Ising model on the Shastry–Sutherland lattice, with J₁, J₂, J₅, W and h

The infinite Shastry–Sutherland lattice has sites (1,−2), (−2,−1), (2,1), (−1,2), repeated with periods (6,0) and (0,6), with metric R² = x² + y². Each site has a spin σ = ±1, and H = Σ J σᵢσⱼ + Σ W σᵢσⱼσₖ − Σ h σᵢ, counting each pair once, with couplings labelled by symmetry class. W acts on every image of the triangle (2,1), (−1,2), (1,4) (1 per site).

class | R² | example | pairs per site
1 | 8 | (4,−1) to (2,1) | 1/2
2 | 10 | (2,1) to (−1,2) | 2
5 | 34 | (1,−2) to (−4,1) | 2

Bound the ground-state energy per site, E₀, for (J₁, J₂, J₅, W, h) = (3, 2, −2, −1, 4), (3, 2, −1, 1, 2), (3, −2, 1, −1, 1), (−3, 2, −1, 1, 3) and (−5, −3, 5, 2, 11).

With spatial averages M = ⟨σ⟩, C = ⟨σᵢσⱼ⟩ and T = ⟨σᵢσⱼσₖ⟩, the energy per site is E = (1/2)J₁C₁ + 2J₂C₂ + 2J₅C₅ + WT − hM. An inequality that holds in every state of a small cluster can be averaged over all the cluster's symmetry images. That makes it a linear constraint on these moments in any configuration, periodic or not. Below, a, b, c, … are the values on a cluster's sites, in order, and brackets give the classes of their pairs. Each step adds a constraint that the last optimum violates, and minimizes E again. The steps were picked from a wider search, with the final certificate known.

For (3, 2, −2, −1, 4), E = −4M + (3/2)C₁ + 4C₂ − 4C₅ − T. Term by term, E ≥ −29/2 at the moments (M, C₁, C₂, C₅, T) = (1, −1, −1, 1, 1).
On the pair a (2,1), b (−1,2) [in class 2], L₁ = ⟨(1−a)(1−b)⟩ = 1 − 2M + C₂ ≥ 0. It was −2 at the last optimum; now linear programming gives E ≥ −21/2 at (0, −1, −1, 1, 1).
On the triangle a (4,−1), b (−1,2), c (1,4) [bc in class 1; ab, ac in 5], ⟨(b+c−a)²⟩ = 3 + 2C₁ − 4C₅ ≥ 1, as the sum is odd, so L₂ = 1 + C₁ − 2C₅ ≥ 0. It was −2; now E ≥ −15/2 at (0, 1, −1, 1, 1).
On (4,−1), (2,1), (−1,2) [ab in 1; bc in 2; ac in 5], (b+c−a)² ≥ 1 gives L₃ = 1 − C₁ + C₂ − C₅ ≥ 0. It was −2; now E ≥ −41/6 at (0, −1/3, −1, 1/3, 1).
On (2,1), (−1,2), (1,4) [bc in 1; ab, ac in 2], (a+b+c)² ≥ 1 gives L₄ = 1 + C₁ + 2C₂ ≥ 0. It was −4/3; now E ≥ −6 at (1/4, 0, −1/2, 1/2, 1).
On (2,1), (−1,2), (1,4) [bc in 1; ab, ac in 2; abc in T], L₅ = ⟨(1−a)(1−b)(1−c)⟩ = 1 − 3M + C₁ + 2C₂ − T ≥ 0. It was −7/4; now E ≥ −17/4 at (1/4, 0, −1/2, 1/2, −3/4).
On a (4,−1), b (2,1), c (−1,2), d (1,4) [ab, cd in 1; bc, bd in 2; ac, ad in 5], ⟨(b+c+d−a−1)²⟩ = 5 − 4M + 4C₂ − 4C₅ ≥ 1, so L₆ = 1 − M + C₂ − C₅ ≥ 0. It was −1/4; now E ≥ −4 at (0, 0, −1/2, 1/2, 0).
The certificate is E + 4 = (9/8)L₂ + (3/4)L₃ + (1/8)L₄ + L₅ + L₆, in which no term is negative. From above, a search of periodic cells suggests σ = −1 only where y ≡ 1, 5, 8, 10 mod 12 (8-site cell). Per cell 2 of 4, 12 of 16 and 4 of 16 pairs are antiparallel, which matches the optimum, so E₀ = −4.
Relative to the ordering energy (a uniformly random configuration’s energy minus this one’s), 4, the gap went 263%, 163%, 88%, 71%, 50%, 6.3%, 0, and dropping one constraint reopens it to 38% (L₂), 13% (L₃), 4.2% (L₄), 38% (L₅) or 6.3% (L₆). As C₂ = −1/2 − (1/8)L₂ + (1/4)L₃ + (3/8)L₄, any configuration within ε of E₀ has −1/2 − (1/9)ε ≤ C₂ ≤ −1/2 + 3ε.

For (3, 2, −1, 1, 2), E = −2M + (3/2)C₁ + 4C₂ − 2C₅ + T. With L₁ to L₆, E ≥ −25/6 at (1/3, −1/3, −1/3, 1/3, −1).
The certificate is E + 25/6 = (1/3)L₁ + (1/3)L₂ + (7/6)L₄ + (4/3)L₆ + (1 + T). Take σ = −1 only where y ≡ 1, 5 mod 9 (12-site cell). Per cell 4 of 6, 16 of 24 and 8 of 24 pairs are antiparallel, which matches the optimum, so E₀ = −25/6.
Relative to the ordering energy, 25/6, dropping one constraint reopens the gap to 8.0% (L₂), 42% (L₄) or 8.0% (L₆). Dropping just L₁ costs nothing. For general couplings the multipliers are (J₁ − 2J₂ + 2J₅ + 2h)/3 on L₁, (2J₁ − 4J₂ − 2J₅ + h)/6 on L₂, (J₁ + 4J₂ + 2J₅ − h)/6 on L₄, (4J₂ − 2J₁ − 4J₅ − h)/3 on L₆ and W on (1 + T). Varying h alone, the proof holds for 3/2 ≤ h ≤ 6.

For (3, −2, 1, −1, 1), E = −M + (3/2)C₁ − 4C₂ + 2C₅ − T. With L₁ to L₆, E ≥ −53/6 at (1/3, −1, 1, −1, 1).
On (4,−1), (2,1) [in class 1], L₇ = ⟨(1−a)(1−b)⟩ = 1 − 2M + C₁ ≥ 0. It was −2/3; now E ≥ −17/2 at (0, −1, 1, −1, 1).
On the sites of L₄, (b+c−a)² ≥ 1 gives L₈ = 1 + C₁ − 2C₂ ≥ 0. It was −2; now E ≥ −13/2 at (1, 1, 1, −1, 1).
On (1,−2), (−4,1) [in class 5], L₉ = ⟨(1−a)(1−b)⟩ = 1 − 2M + C₅ ≥ 0. It was −2; now E ≥ −11/2 at (0, 1, 1, −1, 1).
On the sites of L₃, (a−b+c)² ≥ 1 gives L₁₀ = 1 − C₁ − C₂ + C₅ ≥ 0. It was −2; now E ≥ −29/6 at (0, −1/3, 1/3, −1, 1).
On the sites of L₂, (a+b+c)² ≥ 1 gives L₁₁ = 1 + C₁ + 2C₅ ≥ 0. It was −4/3; now E ≥ −17/4 at (1/4, 0, 1/2, −1/2, 1).
On the sites of L₅, L₁₂ = ⟨(1−a)(1+b)(1+c)⟩ = 1 + M + C₁ − 2C₂ − T ≥ 0. It was −3/4; now E ≥ −7/2 at (1/4, 0, 1/2, −1/2, 1/4).
On the sites of L₆, ⟨(a−b+c+d−1)²⟩ = 5 − 4M − 4C₂ + 4C₅ ≥ 1, so L₁₃ = 1 − M − C₂ + C₅ ≥ 0. It was −1/4; now E ≥ −19/6 at (1/3, −1/3, 1/3, −1/3, 1/3).
The certificate is E + 19/6 = (1/3)L₈ + (1/3)L₉ + (1/6)L₁₁ + L₁₂ + (4/3)L₁₃. Take σ = −1 only where y ≡ 1, 2 mod 9 (12-site cell). Per cell 4 of 6, 8 of 24 and 16 of 24 pairs are antiparallel, which matches the optimum, so E₀ = −19/6.
Relative to the ordering energy, 19/6, the gap went 179%, 168%, 105%, 74%, 53%, 34%, 11%, 0, and dropping one constraint reopens it to 6.0% (L₈), 11% (L₁₁), 26% (L₁₂) or 11% (L₁₃). Dropping just L₉ costs nothing. The simpler choice of σ = −1 only where y ≡ 1, 2, 4, 5 mod 12 (8-site cell) has moments (0, 0, 1/2, −1/2, 0), so the certificate's nonzero term is L₉ = 1/2, and it lies (1/3)·(1/2) = 1/6 above the lower bound.

For (−3, 2, −1, 1, 3), E = −3M − (3/2)C₁ + 4C₂ − 2C₅ + T. With L₁ to L₁₃, E ≥ −47/10 at (1/5, 1/5, −3/5, 1/5, −1).
On (2,1), (−1,2), (1,4) [bc in class 1; abc in T], ⟨(1−a)(1−b)(1+c) + (1−a)(1+b)(1−c)⟩ = 2 − 2M − 2C₁ + 2T, so L₁₄ = 1 − M − C₁ + T ≥ 0. It was −2/5; now E ≥ −43/10 at (1/5, 1/5, −3/5, 1/5, −3/5).
On a (1,−2), b (−2,−1), c (2,1), d (−1,2), e (1,4), add these lines, whose means follow the arrows:
  e − (c + d) − 2(a + b) → −5M
  −de → −C₁
  3ce + 2(ab + ac + bd) + cd → 10C₂
  −4be → −4C₅
  2ad − 2bc → 0, in a further class 3, with R² = 20
  cde → T
Over 2⁵ states the least sum is −7, so L₁₅ = 7 − 5M − C₁ + 10C₂ − 4C₅ + T ≥ 0. It was −8/5; now E ≥ −23/6 at (1/3, 1/3, −1/3, 1/3, −1/3).
The certificate is E + 23/6 = (1/4)L₁ + (1/2)L₃ + (1/3)L₆ + (17/24)L₁₄ + (7/24)L₁₅. Take σ = −1 only where x − y ≡ 0, 1, 8 mod 9 (12-site cell). Per cell 2 of 6, 16 of 24 and 8 of 24 pairs are antiparallel, which matches the optimum, so E₀ = −23/6.
Relative to the ordering energy, 23/6, the gap went 23%, 12%, 0, and dropping one constraint reopens it to 8.7% (L₃), 1.7% (L₆), 15% (L₁₄) or 12% (L₁₅). Dropping just L₁ costs nothing. For general couplings the multipliers are (4J₅ + 2h − J₁ − 4W)/4 on L₁, (−J₁ − 2W)/2 on L₃, (J₁ − 4J₂ − 8J₅ + W + h)/3 on L₆, (20W + 2h − J₁ − 8J₂ − 4J₅)/24 on L₁₄ and (J₁ + 8J₂ + 4J₅ + 4W − 2h)/24 on L₁₅. Varying h alone, the proof holds for 5/2 ≤ h ≤ 13/2. Above 13/2 the structure is beaten by σ = +1 everywhere, with moments (1, 1, 1, 1, 1).

For (−5, −3, 5, 2, 11), E = −11M − (5/2)C₁ − 6C₂ + 10C₅ + 2T. With L₁ to L₁₅, E ≥ −111/10 at (1/5, 1/5, 1/5, −3/5, −3/5).
On a (−1,−4), b (4,−1), c (−4,1), d (2,1), e (−1,2), f (1,4), add:
  −(a + b + c + f) → −4M
  −(ce + df) → −2C₂
  ab + ac + ad + be + bf + cf → 6C₅
Over 2⁶ states the least sum is −4, so L₁₆ = 2 − 2M − C₂ + 3C₅ ≥ 0. It was −2/5; now E ≥ −21/2 at (1/3, 1/3, 1/3, −1/3, −1/3).
The certificate is E + 21/2 = L₉ + (1/2)L₁₀ + 4L₁₃ + 2L₁₄ + (3/2)L₁₆. Take σ = −1 only where x − y ≡ 0, 4, 5 mod 9 (12-site cell). Per cell 2 of 6, 8 of 24 and 16 of 24 pairs are antiparallel, which matches the optimum, so E₀ = −21/2.
Relative to the ordering energy, 21/2, the gap went 5.7%, 0, and dropping one constraint reopens it to 3.8% (L₉), 3.2% (L₁₀), 7.6% (L₁₃), 13% (L₁₄) or 5.7% (L₁₆). As T = −1/3 − (4/3)L₉ − L₁₀ + (1/3)L₁₃ + L₁₄ + (2/3)L₁₆, any configuration within ε of E₀ has −1/3 − 2ε ≤ T ≤ −1/3 + (1/2)ε.

The searches whose results were kept took 0.4 s.